Two-electron density-matrix bounds for quintet ReCH₂⁺, (8e, 8o)

The model geometry, chosen for the quintet, is planar C2v, with these bond lengths in Å: Re–C 1.86; each C–H 1.12. Angle: H1–C–H2 116°. H is the Coulomb Hamiltonian of 8 electrons in the 8 natural orbitals of a ⁵B₁ CASSCF/def2-SVP (core potential on Re) solution, with 7 inner orbitals (4 a₁, 1 b₁, 2 b₂) kept full. This finite model is defined by its integrals in double precision, and its lower bounds say nothing about the continuum.

Orbitals (C2v labels; main atomic weights):
1 (a₁): σ(Re–C); C 2p 48%, Re 5d 31%
2 (b₁): π(Re–C); Re 5d 60%, C 2p 40%
3 (a₁): on Re; Re 6s 55%, Re 5d 40%
4 (a₂), 5 (b₂), 6 (a₁): Re 5d
7 (b₁): π*(Re–C); C 2p 60%, Re 5d 39%
8 (a₁): σ*(Re–C); Re 6s 33%, Re 5d 26%, C 2p 22%

The determinant Φ with occupations |22111100⟩ and unpaired spins up lies at −116.1920 hartree. E is H's lowest quintet eigenvalue, in millihartree (mEh) from there, and −E will be called the correlation energy. How closely does each positivity condition bound E, and what does it forbid?

Energy bounds are rounded outwards (lower ones down, upper ones up). The gaps and percentages that follow come from the printed numbers, and are rounded down where marked ≥.

⟨H⟩ is linear in the one- and two-electron density matrices (the moments), so its minimum under conditions that every state obeys is a lower bound, here certified in interval arithmetic. The minimizing moments are called the optimum. With annihilators a, occupations n = a†a and their total N, ⟨B†B⟩ ≥ 0 for any linear combination B of monomials aa (D), a†a† (Q) or a†a (G). For aaa (T1) or a†aa (T2), the three-electron terms cancel in ⟨B†B + BB†⟩ ≥ 0. With S_z = S = 2, the sum rules are ⟨X(N↑ − 6)⟩ = ⟨X(N↓ − 2)⟩ = ⟨XS₊⟩ = 0 for X = 1 or a†a. They fix 15 ↑↑, 12 ↑↓ and 1 ↓↓ electron pairs, and 1, 12 and 15 hole pairs. The 840 distinct moments fill blocks of these sizes.
operators | A₁ | A₂ | B₁ | B₂
D, Q, ΔS_z = 0 | 22 | 12 | 18 | 12
D, Q, ΔS_z = ±1 | 7 | 6 | 9 | 6
G, ΔS_z = 0 | 44 | 24 | 36 | 24
G, ΔS_z = ±1 | 22 | 12 | 18 | 12
T1, ΔS_z = ±1/2 | 58 | 52 | 62 | 52
T1, ΔS_z = ±3/2 | 10 | 15 | 16 | 15
T2, ΔS_z = ±1/2 | 206 | 164 | 202 | 164
T2, ΔS_z = ±3/2 | 58 | 52 | 62 | 52

H couples Φ by V = 38 mEh to a function with occupations |21111110⟩ that lies Δ = 146 above it, so those two alone reach about Δ/2 − √(V² + Δ²/4) = −9.3. Full CI (180 ⁵B₁ functions) gives a state Ψ with the leading weights |22111100⟩ 0.846, |21111110⟩ 0.063, |20111120⟩ 0.050, |11111111⟩ 0.020, |02111102⟩ 0.0089, |12111101⟩ 0.0062 and occupations 1.946, 1.809, 1.001, 1.000, 1.000, 1.000, 0.192, 0.052. Ψ proves E ≤ −94.209 and is numerically exact, so a lower bound's gap to that is its own slack. Among cheaper upper bounds, CISD (77 functions) gives −88.6 and CISDT (153 functions) gives −90.8, with excitations counted by orbital occupations.

In the ladder, Pauli caps each spin orbital at one electron. An eigenvalue is the least value of a condition's mean square over B with coefficients of norm 1, and the last column has those below −10⁻⁵ of the next two conditions, at each optimum.
conditions | E ≥ | gap | gap over −E | seconds | eigenvalues
D | −2399 | 2304.791 | 2446% | 0.3 | Q −2.9, G −14
D+Pauli | −1477 | 1382.791 | 1468% | 0.2 | Q −1.0, G −4.6
DQ | −338 | 243.791 | 259% | 0.3 | G −0.66, T1 −0.36
DG | −99.61 | 5.401 | 5.7% | 0.4 | Q −0.016, T1 −0.015
DQG | −98.40 | 4.191 | 4.4% | 0.5 | T1 −0.0091, T2 −0.010
DQG+T1 | −95.788 | 1.579 | 1.7% | 0.9 | T2 −0.0019
DQG+T2 | −94.565 | 0.356 | 0.38% | 6.3 | T1 −0.00003
DQG+T1+T2 | −94.563 | 0.354 | 0.38% | 7.0 | –

D alone lets orbital 6 [Re 5d] hold 3.75 electrons, and Pauli closes 40% of the D gap.

The D+Pauli optimum violates Q, for example on orbitals 4, 6 [Re 5d]. For B = a†₄↑a†₆↑, B†B = (1−n₄↑)(1−n₆↑) = 1 − n₄↑ − n₆↑ + n₄↑n₆↑ has the rounded mean 0.000 in Ψ, but −0.985 in that optimum. In all, Q closes 82% of the D+Pauli gap. Imposing this inequality alone gives E ≥ −1465, or 1.1% of the gain from Q. All of Q on these 2 orbitals gives E ≥ −1441, or 3.2% of that gain.

The DQ optimum violates G, for example on orbitals 3 [on Re] and 5 [Re 5d]. For B = a†₃↑a₅↓, B†B = (1−n₃↑)n₅↓ = n₅↓ − n₃↑n₅↓ has the rounded mean 0.000 in Ψ, but −0.157 in that optimum. In all, G closes 98% of the DQ gap. Imposing this inequality alone gains next to nothing. All of G on these 2 orbitals gives E ≥ −334, or 1.7% of the gain from G.

The DG optimum violates Q, for example on orbitals 1 [σ(Re–C)], 2 [π(Re–C)] and 7 [π*(Re–C)]. Take B₁ = a†₇↑a†₇↓, B₂ = a†₂↑a†₂↓ and B₃ = a†₁↑a†₁↓.
rounded mean of | Ψ | DG
B₁†B₁ = (1−n₇↑)(1−n₇↓) = 1 − n₇↑ − n₇↓ + n₇↑n₇↓ | 0.8617 | 0.8619
B₂†B₂ = (1−n₂↑)(1−n₂↓) = 1 − n₂↑ − n₂↓ + n₂↑n₂↓ | 0.0531 | 0.0577
B₃†B₃ = (1−n₁↑)(1−n₁↓) = 1 − n₁↑ − n₁↓ + n₁↑n₁↓ | 0.0129 | 0.0165
B₁†B₂ = a₇↓a₇↑a†₂↑a†₂↓ = a†₂↑a†₂↓a₇↓a₇↑ | −0.2117 | −0.2248
B₁†B₃ = a₇↓a₇↑a†₁↑a†₁↓ = a†₁↑a†₁↓a₇↓a₇↑ | −0.0204 | −0.0430
B₂†B₃ = a₂↓a₂↑a†₁↑a†₁↓ = a†₁↑a†₁↓a₂↓a₂↑ | 0.0064 | 0.0006
For B = B₁ + 3B₂ + 2B₃, the last column gives ⟨B†B⟩ = 0.8619 + 9×0.0577 + 4×0.0165 − 6×0.2248 − 4×0.0430 + 12×0.0006 = −0.0664, against 0.1162 in Ψ. In all, Q closes 22% of the DG gap. Imposing this 3×3 block alone gives E ≥ −99.51, or 8.3% of the gain from Q. All of Q on these 3 orbitals gives E ≥ −99.47, or 12% of that gain.

The DQG optimum violates T1, for example on orbitals 1 [σ(Re–C)], 7 [π*(Re–C)] and 8 [σ*(Re–C)]. Take B₁ = a₈↑a₇↑a₁↓ and B₂ = a₈↑a₇↓a₁↑ (braces are anticommutators).
rounded mean of | Ψ | DQG
{B₁†, B₁} = n₁↓n₇↑n₈↑ + (1−n₁↓)(1−n₇↑)(1−n₈↑) = 1 − n₁↓ − n₇↑ − n₈↑ + n₁↓n₇↑ + n₁↓n₈↑ + n₇↑n₈↑ | 0.0064 | 0.0028
{B₂†, B₂} = n₁↑n₇↓n₈↑ + (1−n₁↑)(1−n₇↓)(1−n₈↑) | 0.0029 | 0.0010
{B₁†, B₂} = [n₈↑ + (1−n₈↑)]a†₁↓a†₇↑a₇↓a₁↑ = a†₁↓a†₇↑a₇↓a₁↑ | 0.0029 | 0.0038
In the last column the cross term's size exceeds the Cauchy–Schwarz limit √(0.0028×0.0010) = 0.0017. For B = B₁ − B₂, ⟨B†B + BB†⟩ = 0.0028 + 0.0010 − 2×0.0038 = −0.0038, against 0.0035 in Ψ. In all, T1 closes 62% of the DQG gap. Imposing this 2×2 block alone gives E ≥ −98.36, or 1.5% of the gain from T1. All of T1 on these 3 orbitals gives E ≥ −98.27, or 5.0% of that gain.

The DQG optimum violates T2, for example on orbitals 1 [σ(Re–C)] and 5 [Re 5d]. For B = a†₁↑a₅↓a₅↑, {B†, B} = (1−n₁↑)n₅↑n₅↓ + n₁↑(1−n₅↑)(1−n₅↓) = n₁↑ − n₁↑n₅↑ − n₁↑n₅↓ + n₅↑n₅↓ has the mean 0.0002 in Ψ, but −0.0012 in that optimum. In all, T2 closes 92% of the DQG gap. Imposing this inequality alone gains next to nothing. All of T2 on these 2 orbitals gains next to nothing.

The DQG+T1 optimum violates T2, for example on orbitals 1 [σ(Re–C)] and 4, 5 [Re 5d]. Take B₁ = a†₄↑a₅↑a₁↓ and B₂ = a†₄↓a₅↓a₁↓.
rounded mean of | Ψ | DQG+T1
{B₁†, B₁} = n₁↓(1−n₄↑)n₅↑ + (1−n₁↓)n₄↑(1−n₅↑) = n₄↑ − n₁↓n₄↑ + n₁↓n₅↑ − n₄↑n₅↑ | 0.006969 | 0.006867
{B₂†, B₂} = n₁↓(1−n₄↓)n₅↓ + (1−n₁↓)n₄↓(1−n₅↓) | 0.006953 | 0.006518
{B₁†, B₂} = −[n₁↓ + (1−n₁↓)]a†₄↓a†₅↑a₅↓a₄↑ = −a†₄↓a†₅↑a₅↓a₄↑ | −0.006920 | −0.006718
In the last column the cross term's size exceeds the Cauchy–Schwarz limit √(0.006867×0.006518) = 0.006690. For B = B₁ + B₂, ⟨B†B + BB†⟩ = 0.006867 + 0.006518 − 2×0.006718 = −0.000051, against 0.000082 in Ψ. In all, T2 closes 78% of the DQG+T1 gap. Imposing this 2×2 block alone gains next to nothing. All of T2 on these 3 orbitals gains next to nothing.

The optima's moments, here and above, are uncertified. In this selection, n with no arrow counts both spins, and S is an orbital's spin.
rounded mean of | Ψ | DQG+T1+T2 | DQG+T1 | DQG | DQ
n₁ | 1.946 | 1.945 | 1.943 | 1.940 | 1.610
n₂ | 1.809 | 1.809 | 1.809 | 1.797 | 1.406
n₃ | 1.001 | 1.001 | 1.002 | 1.002 | 1.017
n₄ | 1.000 | 1.000 | 1.000 | 1.000 | 1.000
n₅ | 1.000 | 1.000 | 1.000 | 1.000 | 1.004
n₆ | 1.000 | 1.000 | 1.000 | 1.000 | 1.000
n₇ | 0.192 | 0.191 | 0.191 | 0.203 | 0.594
n₈ | 0.052 | 0.053 | 0.055 | 0.057 | 0.368
a†₇↑a†₇↓a₂↓a₂↑ | −0.212 | −0.211 | −0.212 | −0.220 | −0.281
a†₈↑a†₈↓a₁↓a₁↑ | −0.105 | −0.106 | −0.107 | −0.117 | −0.261
a†₇↑a†₇↓a₁↓a₁↑ | −0.020 | −0.020 | −0.019 | −0.018 | 0.011
S₄·S₅ | 0.250 | 0.250 | 0.250 | 0.250 | 0.189
S₅·S₆ | 0.250 | 0.250 | 0.250 | 0.250 | 0.098

So −94.563 ≤ E ≤ −94.209. CISD provably holds at least 88.6/98.40 ≥ 90.0% of the correlation energy by DQG, and 88.6/94.563 ≥ 93.6% by DQG+T1+T2.